# Onsager's bound, improved by the squares of the random-phase approximation: 6 electrons in 5 orbitals of the molecule C[SH]=S

The molecule CH₄S₂ (SMILES C[SH]=S, with its heavy atoms numbered from the left). Bond lengths in Å: S2–S3 1.94; S2–H7 1.39. We keep 6 electrons in 5 localized RHF/6-31G* orbitals, and freeze the other 36. Filled in the mean field: 1 = σ(S2–S3), 2 = σ(S2–H7), 3 = p(S3). Empty: 4 = σ*(S2–S3), 5 = σ*(S2–H7). The exchange integrals (pq|pq) listed below are rounded up, to keep the repulsion positive.

H = Σ h_pq E_pq + ½ Σ (pq|rs) (E_pq E_rs − δ_qr E_ps), where E_pq = a†_p↑ a_q↑ + a†_p↓ a_q↓. It is defined by these rounded integrals, in millihartree, with h_pq = h_qp and (pq|rs) = (qp|rs) = (rs|pq). Any others are zero.
h11 = −2848, h22 = −2488, h33 = −1936, h44 = −1884, h55 = −1770, h12 = −133, h13 = −37, h14 = −46, h15 = −60, h23 = −41, h24 = −68, h25 = −140, h35 = −19, h45 = −40
(11|11) = 617, (11|22) = 358, (11|33) = 367, (11|44) = 458, (11|55) = 352, (22|22) = 618, (22|33) = 220, (22|44) = 299, (22|55) = 528, (33|33) = 448, (33|44) = 373, (33|55) = 227, (44|44) = 422, (44|55) = 297, (55|55) = 503
(12|12) = 17, (13|13) = 21, (14|14) = 94, (15|15) = 17, (23|23) = 3, (24|24) = 13, (25|25) = 131, (34|34) = 21, (35|35) = 7, (45|45) = 13
(11|12) = 6, (11|13) = 8, (11|14) = 32, (11|15) = 10, (11|23) = 13, (11|24) = 22, (11|25) = 72, (11|34) = 1, (11|35) = 3, (11|45) = 5, (22|12) = 33, (22|13) = 11, (22|14) = 72, (22|15) = 26, (22|23) = −11, (22|24) = −1, (22|25) = −34, (22|34) = −1, (22|35) = 26, (22|45) = 14, (33|12) = −4, (33|13) = 1, (33|14) = −68, (33|23) = 7, (33|24) = 18, (33|25) = 22, (33|34) = 3, (33|35) = −22, (33|45) = 2, (44|12) = −1, (44|13) = 2, (44|14) = −19, (44|15) = 3, (44|23) = 8, (44|24) = 15, (44|25) = 51, (44|34) = 1, (44|35) = −8, (55|12) = 17, (55|13) = 6, (55|14) = 64, (55|15) = 14, (55|23) = −9, (55|24) = −5, (55|25) = −48, (55|34) = −1, (55|35) = 24, (55|45) = 6
(12|13) = 7, (12|14) = 10, (12|15) = 15, (12|24) = 10, (12|25) = 3, (12|34) = −1, (12|35) = 2, (12|45) = 12, (13|14) = 1, (13|15) = 6, (13|23) = −1, (13|24) = 2, (13|25) = −2, (13|34) = −15, (13|45) = 5, (14|15) = 4, (14|24) = −6, (14|25) = 25, (14|34) = −1, (14|35) = 13, (14|45) = −1, (15|24) = 9, (15|25) = −1, (15|34) = 1, (15|35) = 1, (15|45) = 12, (23|24) = 2, (23|25) = 12, (23|34) = 2, (23|35) = −1, (23|45) = −1, (24|25) = 6, (24|34) = 1, (24|35) = −2, (24|45) = 9, (25|35) = −8, (25|45) = −7, (34|45) = −1

Proved bounds are rounded outwards, the gaps between them come from the printed numbers, and a number after “at most” is rounded up. Means, estimates and other approximate numbers below are rounded one at a time, so a list of them can miss its exact total in the last digit, and one that shows as zero may just be small. The bounds and gains that are used to compare choices come from unrounded coefficients, so a proof with rounded ones can differ from them. Choices that are combined are tuned again together, so their gains do not simply add.

The aim is to bound the lowest energy E of 6 electrons from below, by writing H as nonnegative operators plus a one-electron operator. Write E12 for E_pq with p = 1 and q = 2, n1 = E11, T12 = E12 + E21 and |A|² = A†A.

## The repulsion as a sum of squares

Measure the densities from their mean-field values: δn1 = n1 − 2, δn2 = n2 − 2, δn3 = n3 − 2, δn4 = n4 and δn5 = n5. Let X_pq be δn_p for p = q and T_pq for p < q, and W = ½ Σ (pq|rs) X_pq X_rs, summed over p ≤ q and r ≤ s. Then H − W = Σ h_pq E_pq + J − S. Here J is the mean field's Hartree potential less its Hartree energy, and S = ½ Σ (pr|rq) E_pq is the self-interaction:
J = −7146 + 2684 n1 + 2392 n2 + 2070 n3 + 2260 n4 + 2214 n5 + 70 T12 + 40 T13 + 72 T14 + 72 T15 + 18 T23 + 78 T24 + 120 T25 + 6 T34 + 14 T35 + 42 T45
S = 383 n1 + 391 n2 + 250 n3 + 281.5 n4 + 335.5 n5 + 15.5 T12 + 4.5 T13 + 10 T14 + 13 T15 − 2 T23 + 9.5 T24 − 29.5 T25 + 3.5 T34 + 9.5 T35 + 8 T45

Completing the square in each X in turn (a Cholesky factorization) writes W as a sum of squares of Hermitian operators, whose weights are all positive: δn1 309, δn2 205, δn3 115, δn4 18, δn5 23, T12 6.2, T13 9.0, T14 23, T15 1.6, T23 0.79, T24 0.91, T25 23, T34 3.5, T35 0.93, T45 0.97. Dropping W, as Onsager did, leaves
H ≥ −7146 − 547 n1 − 487 n2 − 116 n3 + 94.5 n4 + 108.5 n5 − 78.5 T12 − 1.5 T13 + 16 T14 − T15 − 21 T23 + 0.5 T24 + 9.5 T25 + 2.5 T34 − 14.5 T35 − 6 T45
A one-electron operator is least when the lowest eigenvectors of its matrix are filled with two electrons each. Its eigenvalues, rounded down, are −601.7, −434.1, −115.9, 92.6 and 111.8, so E ≥ −7146 − 2·601.7 − 2·434.1 − 2·115.9 = −9449.4. Here and below, weights and slacks are shown rounded, but the weights' signs and the bounds on the eigenvalues were checked in exact arithmetic.

## A trial state

H is small enough to diagonalize numerically, so we use the ground state and its energy to choose a short trial state, allowing up to seven configurations and 26 determinants in all. For an upper bound, mix these configurations, where |2↑↓02⟩ means a†_1↑ a†_1↓ a†_2↑ a†_3↓ a†_5↑ a†_5↓ acting on the vacuum, and so on:
φ1 = |22200⟩
φ2 = |20202⟩
φ3 = |02220⟩
φ4 = |↑↑2↓↓⟩ + |↑↓2↑↓⟩ − 2|↑↓2↓↑⟩ − 2|↓↑2↑↓⟩ + |↓↑2↓↑⟩ + |↓↓2↑↑⟩
φ5 = |22020⟩
φ6 = |↑2↑↓↓⟩ − |↑2↓↓↑⟩ − |↓2↑↑↓⟩ + |↓2↓↑↑⟩
φ7 = |2↑↓02⟩ − |2↓↑02⟩
The determinant |22200⟩ has the energy −2·2848 − 2·2488 − 2·1936 + 617 + 618 + 448 + 4·358 + 4·367 + 4·220 − 2·17 − 2·21 − 2·3 = −9163. By the Slater–Condon rules, the lower triangle of ⟨φi|H + 9163|φj⟩ is
φ1: 0
φ2: 131, 1317
φ3: 94, 0, 1529
φ4: −150, −78, −78, 17526
φ5: 21, 0, 21, 0, 592
φ6: −50, 0, −42, 144, 12, 4608
φ7: 16, −50, 0, 48, 0, 76, 2008
Take ψ = 100 φ1 − 10 φ2 − 6 φ3 + φ4 − 3 φ5 + φ6 − φ7. Then ⟨ψ|H + 9163|ψ⟩ = −211662 and ⟨ψ|ψ⟩ = 10163, so E ≤ −9163 − 211662/10163 ≤ −9183.8.

## Where the slack is

Dropping W treats every X as if it could stay at zero. But in |22200⟩ a transition density T_ia, from an orbital i to an emptier orbital a, has ⟨T_ia²⟩ = n_i − n_a, so the loss should be near ½ Σ (n_i − n_a)(ia|ia) = 94 + 17 + 13 + 131 + 21 + 7 = 283. The bounds are in fact about 265.6 apart, of which ⟨W⟩ in ψ is 243.6, and 21.9 is the one-electron operator's mean in ψ above its minimum. Rounding accounts for the remaining 0.1.

## Squares that nearly vanish on the ground state

The de-excitation E_ia gives zero on the mean-field state, so a square built around it wastes little. With a little T_ia added, w E_ia + c T_ia = (w + c) E_ia + c E_ai has the form of an annihilation operator of the random-phase approximation. For any C = Σ c_pq X_pq and w > 0,
|w E_ia + C|²/w = w E_ai E_ia + ½ (T_ia C + C T_ia) + C²/w + ½ [E_ai − E_ia, C].
The two middle terms come out of W. The commutator is a one-electron operator, by [E_pq, E_rs] = δ_qr E_ps − δ_ps E_rq. The first term has to be paid for by the gap between the two orbitals' levels, which are the coefficients of n_i and n_a in the bound on H above. The operator E_ai E_ia is at most 2, and vanishes if a is empty or i is full, so for any split w = u + v with u, v ≥ 0,
2u (2 − n_i) + 2v n_a − w E_ai E_ia ≥ 0.
Subtracting this from H raises level i by 2u and lowers level a by 2v. For an estimate take C = c T_ia alone. It uses up the term ½ K T_ia² of W, where K = (ia|ia), when c + c²/w = K/2, and its commutator c (n_a − n_i) then gains c for each electron that i has more than a. The levels meet when 2w + 2c reaches their gap Δ, which gives c = KΔ/(2K + 2Δ).

| excitation i → a | K | Δ | c | w | estimated gain |
| --- | --- | --- | --- | --- | --- |
| 1 → 4 | 94 | 641.5 | 41 | 280 | 82 |
| 1 → 5 | 17 | 655.5 | 8.3 | 319 | 17 |
| 2 → 4 | 13 | 581.5 | 6.4 | 284 | 13 |
| 2 → 5 | 131 | 595.5 | 53.7 | 244 | 107 |
| 3 → 4 | 21 | 210.5 | 9.5 | 96 | 19 |
| 3 → 5 | 7 | 224.5 | 3.4 | 109 | 7 |

Excitations that share an orbital have to share its distance from the Fermi level, so begin with the best set that share none, leaving out any that gains under a tenth as much as the largest. That is 1 → 4 and 2 → 5, for an estimated gain of 189. Once T_ia² is used up, W can stay positive only if its other terms with T_ia go too. So each further X_pq enters C with about (ia|pq)/(1 + 2c/w), less whatever any other squares already take of that coupling. Since all the levels have to fit around one Fermi level, we take w and its split into u and v from a numerical optimization of every coefficient, and then tune them to suit this rule for C.

For 1 → 4 take u = 220 and v = 11:
880 − 440 n1 + 22 n4 − 231 E41E14 ≥ 0
|231 E14 + C14|²/231 ≥ 0, with C14 = 39.8 T14 + 21 δn1 + 55.1 δn2 − 51.6 δn3 − 16.2 δn4 + 49.7 δn5 + 7.3 T12 + 0.8 T13 + 3 T15 − 0.5 T23 − 4.7 T24 + 9.6 T25 − 0.7 T34 + 10 T35 − 0.5 T45
½ [E41 − E14, C14] = −39.8 n1 + 39.8 n4 + 2.35 T12 + 0.35 T13 + 18.6 T14 + 0.25 T15 + 3.65 T24 + 0.4 T34 + 1.5 T45

For 2 → 5 take u = 190 and v = 0:
760 − 380 n2 − 190 E52E25 ≥ 0
|190 E25 + C25|²/190 ≥ 0, with C25 = 51.2 T25 + 45.6 δn1 − 25 δn2 + 17.1 δn3 + 34 δn4 − 33.9 δn5 + 1.6 T12 − 1.3 T13 + 7.9 T14 − 0.8 T15 + 7.8 T23 + 4.2 T24 − 5.7 T35 − 4.5 T45
½ [E52 − E25, C25] = −51.2 n2 + 51.2 n5 + 0.4 T12 + 0.8 T15 + 2.85 T23 + 2.25 T24 + 4.45 T25 + 3.9 T35 + 2.1 T45

Subtract all these nonnegative operators from H. An exact Cholesky factorization confirms that what remains of W is still a sum of squares. Its terms in the T_ia² are roughly
0.014 T14² + 8.5 T15² + 6.3 T24² + 0.10 T25² + 10 T34² + 2.9 T35²
Dropping it leaves
H ≥ −8786 − 67.2 n1 − 55.8 n2 − 116 n3 + 32.7 n4 + 57.3 n5 − 81.25 T12 − 1.85 T13 − 2.6 T14 − 2.05 T15 − 23.85 T23 − 5.4 T24 + 5.05 T25 + 2.1 T34 − 18.4 T35 − 9.6 T45
Its eigenvalues, rounded down, are −152.3, −110.7, 20.4, 29.6 and 63.7, so E ≥ −8786 − 2·152.3 − 2·110.7 + 2·20.4 = −9271.2.

The lower bound is at most 87.4 below the upper bound. Evaluating each nonnegative part in ψ shows where that slack lies.

| part | slack |
| --- | --- |
| the bound on E41E14 | 1.8 |
| the square for 1 → 4 | 5.3 |
| the bound on E52E25 | 3.9 |
| the square for 2 → 5 | 8.0 |
| what remains of W | 57.6 |
| the one-electron part | 10.7 |
| rounding of the total and of the rows above | 0.1 |

## What to add next

- A square for another excitation takes its exchange integral out of W, but competes for the same gaps.
- The bound on E_ai E_ia is loose when both electrons have moved from i to a. Squares of pair operators can put that slack to use. A plain square leaves a loss of K − 2c = K²/(K + Δ), which is roughly twice the pair's true correlation energy, so they should win back about half of that.
- Any sum q of the δn is an integer, so q(q + 1) ≥ 0 and q(q − 1) ≥ 0. Subtracting a multiple of the first spends some of W to lower those orbitals' levels, and of the second to raise them, which can leave more room for u and v.
- A leftover term in T_ia lets the one-electron part mix i and a without paying any repulsion. Centring the squares on another density adds that density's potential, which can cancel the term.

With every coefficient optimized numerically, the inequalities used so far would give about −9269.9. The table has a selection of candidates. The last column is how much each candidate would add to that, optimized in the same way (computed, not proved).

| candidate | evidence | gain |
| --- | --- | --- |
| a square for 1 → 5 | what remains of W's T15² term is 17 in ψ, and level 5 is now 125 above level 1 | 12.6 |
| a square for 2 → 4 | what remains of W's T24² term is 12 in ψ, and level 4 is now 89 above level 2 | 7.4 |
| a square for 3 → 4 | what remains of W's T34² term is 20 in ψ, and level 4 is now 149 above level 3 | 13.0 |
| a square for 3 → 5 | what remains of W's T35² term is 6 in ψ, and level 5 is now 173 above level 3 | 10.0 |
| pair squares for 1 → 4 | ½ K²/(K + Δ) ≈ 6.0 | 5.6 |
| pair squares for 2 → 5 | ½ K²/(K + Δ) ≈ 11.8 | 10.1 |
| an upward shift of levels 1 and 4 | now at −67 and 33 | 0.0 |
| a downward shift of levels 2 and 5 | now at −56 and 57 | 0.0 |
| new centres | T35 has the coefficient −18, and level 5 is now 173 above level 3 | 3.5 |

Go through the best candidates in order of gain, keeping each that still adds enough to those already kept, up to three now and two more in a second and last round. What counts as enough is set afresh in each round, from its best gain and the distance to the upper bound. Take a square for 3 → 4, a square for 1 → 5 and pair squares for 2 → 5, for a bound of about −9236.8.

After that the others would add: a square for 2 → 4, 10.3; a square for 3 → 5, 12.8; pair squares for 1 → 4, 7.0; an upward shift of levels 1 and 4, 0.7; a downward shift of levels 2 and 5, 0.0; new centres, 4.6.

Take a square for 3 → 5 and a square for 2 → 4 as well, for a bound of about −9214.1.

## The improved proof

Start again from Onsager's form of H, with new weights and with operators D in place of the C. The weights are found as before, and the D follow the same rule as the C. With that rule and the rounding, the proof can fall short of the optimized bound.

With the pair operator P_p = a_p↓ a_p↑, the bound on E_ai E_ia still holds after subtracting 2u |P_i†|² + 2v |P_a|². Put in their place 2u |P_i† + t P_a†|² + 2v |P_a + t P_i|², which nearly vanish if −t is near the amplitude for moving the pair from i to a. Since 2 (P_a†P_i + P_i†P_a) = T_ia² − 2 E_ai E_ia + n_a − n_i, 2|P_i|² ≤ n_i and 2|P_a†|² ≤ 2 − n_a, that gives
2u (2 − n_i) + 2v n_a + ½ s (T_ia² + n_a − n_i) + u t² (2 − n_a) + v t² n_i − w E_ai E_ia ≥ 0,
where s = 2 (u + v) t and w = u + v + s. We round u t² and v t² up.

For 1 → 4 take u = 190 and v = 0:
760 − 380 n1 − 190 E41E14 ≥ 0
|190 E14 + D14|²/190 ≥ 0, with D14 = 38.6 T14 + 19.4 δn1 + 51.7 δn2 − 48.4 δn3 − 15.6 δn4 + 46.9 δn5 + 6.9 T12 + 0.7 T13 + 2.5 T15 − 0.5 T23 − 4.1 T24 + 8.7 T25 − 0.6 T34 + 8.7 T35 − 0.3 T45
½ [E41 − E14, D14] = −38.6 n1 + 38.6 n4 + 2.05 T12 + 0.3 T13 + 17.5 T14 + 0.15 T15 + 3.45 T24 + 0.35 T34 + 1.25 T45

For 2 → 5 take u = 160, v = 0 and s = 46, so that t ≈ 0.14:
646.8 − 343 n2 + 19.6 n5 + 23 T25² − 206 E52E25 ≥ 0
|206 E25 + D25|²/206 ≥ 0, with D25 = 35.7 T25 + 51.9 δn1 − 28 δn2 + 18.8 δn3 + 38.5 δn4 − 38.1 δn5 + 1.7 T12 − 1.5 T13 + 9.5 T14 − 0.8 T15 + 8.9 T23 + 4.2 T24 − 6 T35 − 5.3 T45
½ [E52 − E25, D25] = −35.7 n2 + 35.7 n5 + 0.4 T12 + 0.85 T15 + 3 T23 + 2.65 T24 + 5.05 T25 + 4.45 T35 + 2.1 T45

For 3 → 4 take u = 25 and v = 0:
100 − 50 n3 − 25 E43E34 ≥ 0
|25 E34 + D34|²/25 ≥ 0, with D34 = 7.9 T34 + 0.4 δn1 − 0.6 δn2 + 1.5 δn3 + 0.4 δn4 − 0.5 δn5 − 0.8 T12 − 9.2 T13 − 0.1 T14 + 0.3 T15 + 1.2 T23 + 0.3 T24 − 0.8 T45
½ [E43 − E34, D34] = −7.9 n3 + 7.9 n4 + 0.05 T13 − 4.6 T14 − 0.15 T23 + 0.6 T24 + 0.55 T34 + 0.4 T35

For 1 → 5 take u = 31 and v = 0:
124 − 62 n1 − 31 E51E15 ≥ 0
|31 E15 + D15|²/31 ≥ 0, with D15 = 6.6 T15 + 4.5 δn1 + 16.9 δn2 − 0.5 δn3 + 1.2 δn4 + 8.8 δn5 + 9.4 T12 + 4.2 T13 + 0.4 T14 − 0.1 T23 + 3.7 T24 − 0.1 T25 + 0.3 T34 + 0.4 T35 + 7.5 T45
½ [E51 − E15, D15] = −6.6 n1 + 6.6 n5 + 0.05 T12 − 0.2 T13 − 3.75 T14 − 2.15 T15 + 4.7 T25 + 2.1 T35 + 0.2 T45

For 3 → 5 take u = 21 and v = 0:
84 − 42 n3 − 21 E53E35 ≥ 0
|21 E35 + D35|²/21 ≥ 0, with D35 = 2.5 T35 + 3.8 δn1 + 15.4 δn2 − 12.8 δn3 − 3.2 δn4 + 13.8 δn5 + 1.2 T12 − 0.2 T13 + T14 + 0.3 T15 − 0.3 T23 − 0.5 T24 − 0.6 T25 − 0.2 T45
½ [E53 − E35, D35] = −2.5 n3 + 2.5 n5 − 0.15 T13 − 0.1 T15 + 0.3 T23 − 0.15 T25 + 0.1 T34 − 13.3 T35

For 2 → 4 take u = 22 and v = 0:
88 − 44 n2 − 22 E42E24 ≥ 0
|22 E24 + D24|²/22 ≥ 0, with D24 = 4.7 T24 + 13.8 δn1 − 0.6 δn2 + 10.1 δn3 + 8.5 δn4 − 2 δn5 + 5.6 T12 + 0.9 T13 − 0.5 T14 + 2.6 T15 + 1.1 T23 + 0.5 T25 + 0.3 T34 − 0.6 T35 + 5.2 T45
½ [E42 − E24, D24] = −4.7 n2 + 4.7 n4 + 0.25 T12 + 2.8 T14 − 0.15 T23 − 4.55 T24 − 2.6 T25 + 0.55 T34 + 0.25 T45

Subtract all these nonnegative operators from H. An exact Cholesky factorization confirms that what remains of W is still a sum of squares. Its terms in the T_ia² are roughly
0.055 T14² + 0.14 T15² + 0.16 T24² + 0.19 T25² + 0.095 T34² + 0.11 T35²
Dropping it leaves
H ≥ −8948.8 − 59.8 n1 − 59.6 n2 − 13.6 n3 + 43.3 n4 + 44.1 n5 − 81.25 T12 − 1.5 T13 + 4.05 T14 + 0.25 T15 − 24 T23 − 1.65 T24 + 2.5 T25 + 0.95 T34 − 8.15 T35 − 9.8 T45
Its eigenvalues, rounded down, are −143.6, −18.4, 26.5, 34.4 and 55.1, so E ≥ −8948.8 − 2·143.6 − 2·18.4 + 2·26.5 = −9219.8.

The lower bound is at most 36.0 below the upper bound. Evaluating each nonnegative part in ψ shows where that slack lies.

| part | slack |
| --- | --- |
| the bound on E41E14 | 1.5 |
| the square for 1 → 4 | 7.0 |
| the bound on E52E25 | 0.9 |
| the square for 2 → 5 | 1.7 |
| the bound on E43E34 | 0.1 |
| the square for 3 → 4 | 3.9 |
| the bound on E51E15 | 0.5 |
| the square for 1 → 5 | 3.8 |
| the bound on E53E35 | 0.1 |
| the square for 3 → 5 | 0.7 |
| the bound on E42E24 | 0.9 |
| the square for 2 → 4 | 2.7 |
| what remains of W | 3.9 |
| the one-electron part | 8.1 |
| rounding of the total and of the rows above | 0.2 |

## Result

So −9219.8 ≤ E ≤ −9183.8 is proved for this Hamiltonian. The window is 36.0 millihartree wide, against the 20.8 by which the upper bound lies below the mean-field determinant. Diagonalizing in floating point gives E ≈ −9184.9, which isn't part of the proof.